How much charge puts NeH¹⁰⁺'s 5gγ level at −2?

An electron in ℝ³ has H = −½Δ − λ(10/r_A + 1/r_B) in atomic units, with A and B fixed 2 apart. 5gγ is the lowest level with axial angular momentum 4. We enclose the coupling λ at which its energy is −2.

Bounds are rounded outwards (lower ones down, upper ones up), and the denominator ⟨P·WP⟩ is rounded down. Gaps come from the printed bounds.

Put ξ = (r_A+r_B)/2, η = (r_B−r_A)/2 and ψ = (x+iy)⁴e^(−2ξ)P(ξ,η), with AB along z. Times 2r_Ar_B, the equation becomes LP = λWP, with W = 22ξ + 18η ≥ 4 and
LP = −(ξ²−1)(P_ξξ − 4P_ξ) − 10ξ(P_ξ − 2P) − (1−η²)(P_ηη − 4P) + 10ηP_η.
L is symmetric for the weight [(ξ²−1)(1−η²)]⁴e^(−4ξ), under which ξ and η are independent, with ⟨ξ⟩ = 23029/8564, ⟨ξ²⟩ = 132273/17128, ⟨η²⟩ = 1/11, ⟨η⁴⟩ = 3/143, ⟨η⁶⟩ = 1/143, ⟨η⁸⟩ = 7/2431 and ⟨η¹⁰⟩ = 63/46189.

λ is the lowest eigenvalue of this problem, and Temple's bound needs a floor ρ under the second. The values of 1/λ are the eigenvalues of the attraction relative to −½Δ + 2. For one charge Z they are (1/2)Z times 1/5 (once), 1/6, 1/7, …, from hydrogen's levels at m = 4. By Weyl's inequality, the sum's second is at most A's second plus B's first. So 1/λ₂ ≤ (5)(1/6) + (1/2)(1/5), and ρ = 15/14 will do. Adding the two top ones already gives λ ≥ 10/11.

L acts as
L(1) = 4 + 20ξ − 4η²,
L(η) = 14η + 20ξη − 4η³,
L(η²) = −2 + 26η² + 20ξη² − 4η⁴,
L(η³) = −6η + 40η³ + 20ξη³ − 4η⁵,
so P = 4 + 7η + 6η² + 2η³ has LP = 4 + 80ξ + 86η + 140ξη + 140η² + 120ξη² + 52η³ + 40ξη³ − 24η⁴ − 8η⁵ and WP = 88ξ + 72η + 154ξη + 126η² + 132ξη² + 108η³ + 44ξη³ + 36η⁴.
Then ⟨P·LP⟩/⟨P·WP⟩ ≈ 1558.41/1681.72, the mean, is between 0.9266 and 0.9267, so λ ≤ 0.9267. The residual f = LP − 0.93WP is
4 − 1.84ξ + 19.04η − 3.22ξη + 22.82η² − 2.76ξη² − 48.44η³ − 0.92ξη³ − 57.48η⁴ − 8η⁵.
Averaged over η, f² is about 35.90 − 24.66ξ + 5.542ξ², and its exact coefficients give ⟨f²⟩ ≤ 12.4. The variance is at most ⟨f²/W⟩/⟨P·WP⟩, and W ≥ 4 puts that under 12.4/(4×1681.72) ≤ 0.00185. Temple's bound, mean − variance/(ρ − mean), is λ ≥ 0.9266 − 0.00185/(15/14 − 0.9267) ≥ 0.913.

Goerisch's device recovers what W ≥ 4 wastes: for any polynomial w, ⟨f²/W⟩ ≤ 2⟨fw⟩ − ⟨Ww²⟩ + ⟨(f−Ww)²⟩/4. From 3.10 at w = 0, the best w of degrees (0,1) in ξ and η gives 2.65 (λ ≥ 0.9157), (1,2) gives 1.95 (λ ≥ 0.9185), (1,4) gives 0.235 (λ ≥ 0.9256), (2,6) gives 0.188 (λ ≥ 0.9258) and (4,8) gives 0.181 (λ ≥ 0.9258).

At w = 0, dropping any term but the 4 from 4 + 7η + 6η² + 2η³ leaves only λ ≤ 0.970 without 7η, [0.484, 0.936] without 6η² and [0.881, 0.928] without 2η³.

Lehmann's method maximizes Temple's bound over all P of given degrees in ξ and η, still with ρ = 15/14. The small w has the same degrees as P, and the large w, which the gap refers to, one more in ξ and two more in η. Each row raises whichever degree turns out to help more.
degrees | λ ≥ (small w) | λ ≥ (large w) | λ ≤ | gap/λ | time
(0,0) | none | 0.866 | 0.971 | 11% | 1 ms
(0,1) | 0.842 | 0.918 | 0.934 | 1.7% | 2 ms
(0,2) | 0.9126 | 0.9247 | 0.9272 | 0.27% | 3 ms
(0,3) | 0.92320 | 0.92602 | 0.92654 | 0.056% | 6 ms
(1,3) | 0.92572 | 0.92624 | 0.92645 | 0.023% | 10 ms
(1,4) | 0.926234 | 0.926376 | 0.926413 | 0.0040% | 20 ms
(2,4) | 0.926339 | 0.926395 | 0.926410 | 0.0016% | 40 ms
(2,5) | 0.9263911 | 0.9264045 | 0.9264083 | 0.00041% | 60 ms
(3,5) | 0.92640350 | 0.92640713 | 0.92640801 | 9.5×10⁻⁵% | 0.1 s

By scaling, charges 10 and 1 at the distance 2λ have the energy (−2)/λ². By the virial theorem, distance times energy falls as they part, so NeH¹⁰⁺ at 2 has 5gγ below (−2)/0.926409 ≤ −2.158.